Sum-rule bounds on the Van Vleck susceptibility of nitrous oxide

Nitrous oxide, NNO, is linear, in the order N–N′–O along z. It has N–N′ = 1.13 Å and N′–O = 1.18 Å. Ĥ is the Coulomb Hamiltonian of 10 electrons (12 more are frozen) in 10 orbitals: 1π⁴ 7σ² 2π⁴ of Hartree–Fock (RHF) in aug-cc-pVDZ, and the 5 virtual combinations spanning their coupled response to a magnetic field along x. Its rounded integrals define a finite-basis problem, not the continuum one. Energies are in Eh, with totals counted from E(RHF) = −183.709 Eh. The Fock levels are 1π −0.765 (53% on N′), 7σ −0.699 (84% on N), 2π −0.492 (56% on O), v₁ 0.206, v₂ 0.547, v₃ 0.802, v₄ 1.013 and v₅ 1.328. Percentages are uncertified weights of orbitals on atoms and, below, of vectors in excitations i → a of the RHF determinant (only the largest are listed).

ψ is the lowest of 4936 ¹A₁ states (in C₂v). An excited state n, at ω above it, has strength s = |⟨n|L_x|ψ⟩|², with the electrons' angular momentum taken about the centre of nuclear charge. Bound ξ_xx = ½Σs/ω in atomic units, from the sums m_k = Σsωᵏ, which are expectation values in ψ, and a sharp floor under ω. Bounds are rounded outwards. Widths are taken from the printed bounds; other table entries, intermediate steps and diagnostics use unrounded values.

L_x takes ψ into 4836 excited ¹B₂ states, as 25% 2π → v₂, 23% 7σ → v₁ and 16% 2π → v₃. The lowest (90% 7σ → v₁) has ω ≥ Δ = 0.531. Both ψ and Δ come from an untimed diagonalization, and are then verified. The sums are m₀ = 21.9276, m₁ = 22.4101, m₂ = 26.0222 and m₃ = 33.7315. Putting every ω at Δ gives Unsöld's ξ_xx ≤ ½m₀/Δ = 10.964/0.531 ≈ 20.7. The mean is a₁ = m₁/m₀ = 1.0220, so by convexity ξ_xx ≥ 10.964/1.0220 ≈ 10.7. With the variance b₁² = m₂/m₀ − a₁² ≈ 0.1422, the worst case is a 2×2 matrix with elements a₁, b₁ and a* that has one level at Δ. That needs a* = 0.531 + 0.1422/(1.0220 − 0.531) ≈ 0.821, so ξ_xx ≤ 10.964/(1.0220 − 0.1422/0.8207) ≈ 13.0. From m₃ the true element is a₂ ≈ 1.266, and 10.964/(1.0220 − 0.1422/1.266) ≈ 12.05 is a lower bound again. In general the sums through m_2k fix k Lanczos steps, and ξ_xx = ½m₀/(a₁ − b₁²/(a₂ − b₂²/…)). As the derivatives of 1/ω alternate in sign, this is too low when cut off after a_k (Gauss), and too high when closed by the a* that puts a pole at Δ (Radau):
k | a_k | b_k | a* | ξ_xx ≥ | ≤ | width/middle
1 | 1.022 | 0.3772 | 0.8207 | 10.7 | 13.0 | 19%
2 | 1.266 | 0.4142 | 0.9161 | 12.05 | 12.32 | 2.2%
3 | 1.581 | 0.8681 | 1.664 | 12.193 | 12.260 | 0.55%
4 | 2.560 | 1.128 | 1.952 | 12.230 | 12.248 | 0.15%
5 | 3.014 | 1.247 | 1.995 | 12.2400 | 12.2448 | 0.039%
6 | 3.105 | 1.568 | 2.746 | 12.2426 | 12.2441 | 0.012%

The 6 steps take 120 ms. At k = 2, Gauss puts the rounded strengths 14.34 at 0.748 and 7.59 at 1.540, and Radau 4.71 at 0.531, 12.92 at 0.977 and 4.30 at 1.697. The uncertified spectrum's main lines are 2.92 at 0.532 (90% 7σ → v₁), 6.13 at 0.739 (93% 2π → v₂) and 3.88 at 0.984 (52% 2π → v₃). Radau's pole at Δ gives 36% of its bound, and the real level 22% of ξ_xx. The upper side has 28% of the unrounded slack.

For comparison, coupled Hartree–Fock with all electrons and all of aug-cc-pVDZ gives ξ_xx = 15.7 (uncertified).